One qubit and one mode with anisotropic coupling

With Pauli matrices X, Y, Z and an untruncated oscillator a, in units of a's quantum,
H = 0.5Z + a†a + [(1.5X − 0.75iY)a† + h.c.].
Bound the ground energy E from below, by sums of squares and by constraints on the ground state's moments.

Bounds are rounded outwards (lower ones down, upper ones up). Gaps and percentages come from the printed numbers, unless stated otherwise.

H is real and commutes with Z(−1)^(a†a). A Ritz state with up to 16 quanta gives E ≤ −2.34482, which is S ≈ 1.84 below the uncoupled level at −0.500. Dropping the square A†A with A = 1.5X − 0.75iY + a leaves −2.8125 − 1.75Z, so E ≥ −4.5625, a gap of 1.2 S.

Any other squares A†A may be dropped too, if what remains acts on the qubit alone. Letting A combine a, a† and qubit operators of the same symmetry gives −3.1011, closing 66% of that gap. Further terms in A, the best pair first:
Za and Za†: −2.4768, 94% closed.

Rounded, such a certificate is H = R + Σ Qᵢⱼvᵢ†vⱼ, with Q positive semidefinite and given by its lower triangle:
v = (X, iY, a, a†, Za, Za†),
Q = [1.17; −0.15, 1.17; 0.59, −0.22, 0.4; 0.16, 0.16, 0, 0.1; −0.21, 0.59, −0.1, 0, 0.4; 0.16, 0.16, 0, 0.1, 0, 0.1].
Expanding reproduces H's terms with oscillators, here up to adjoints:
Xa: 0.59 + 0.16 + 0.59 + 0.16 = 1.5
iYa: 0.21 + 0.16 + 0.22 + 0.16 = 0.75
a†a: 0.4 + 0.1 + 0.4 + 0.1 = 1
Za†a: −2·0.1 + 2·0.1 = 0
What remains is R = −2.54, so E ≥ −2.54. This short version closes 91% of the first gap.

Allowing every A that is linear in the oscillator is the same as minimizing ⟨H⟩ over moments of degree 2 with all ⟨A†A⟩ ≥ 0, and gives −2.4768. An eigenstate also has ⟨[H, O]⟩ = 0, which that optimum violates. For example, with shares from unrounded bounds:
[H, Xa] = −1.5 − 0.75Z − Xa + iYa + 1.5(Za² − Za†a) has the mean 0.50. Imposed alone, it closes 58% of what is left.
[H, iYa] = −0.75 − 1.5Z + Xa − iYa − 3(Za² + Za†a) has the mean −0.50. Imposed alone, it closes 2.1% of what is left.
A ground state has ⟨O†[H, O]⟩ ≥ 0 as well, since O cannot lower its energy. One case limits the fourth moment:
O = a²: ⟨3Xa†²a − 1.5iYa†²a + 2a†²a²⟩ ≤ 0.

In the table O runs over the products whose commutator fits the degree, and ⟨Oᵢ†[H, Oⱼ]⟩ is a positive matrix.
constraints | moments | lower bound | gap/S | time
degree 2: squares | 7 | −2.4768 | 0.072 | 8 ms
and [H, O] | 7 | −2.3962 | 0.028 | 10 ms
and O†[H, O] | 7 | −2.3962 | 0.028 | 20 ms
degree 4: squares alone | 17 | −2.4768 | 0.072 | 20 ms
and O†[H, O] for O = a² | 17 | −2.3799 | 0.019 | 10 ms
and [H, O] | 17 | −2.3552 | 0.0056 | 20 ms
and O†[H, O] | 17 | −2.34562 | 4.3e-4 | 20 ms
Squares of degree 4 alone gain nothing, as their quartic terms cannot cancel. The solver's residuals are bounded with the ground state's ‖aᵏψ‖ ≤ 2.25ᵏ, which follows from taking those powers for O. Maximizing ⟨H⟩ under the last row's constraints gives E ≤ −2.315 with no trial state.

With ⟨H⟩ held below the Ritz bound, the sixth row encloses these moments of the equal mixture of ground states:
moment | first row's optimum (uncertified) | proved
⟨Z⟩ | within 1e-4 of 0 | [−0.06, −0.02]
⟨Xa⟩ | −1.430 | [−1.42, −1.32]
⟨iYa⟩ | −0.175 | [−0.14, −0.09]
⟨a²⟩ | 2.013 | [1.89, 2.06]
⟨a†a⟩ | 2.074 | [1.84, 2.09]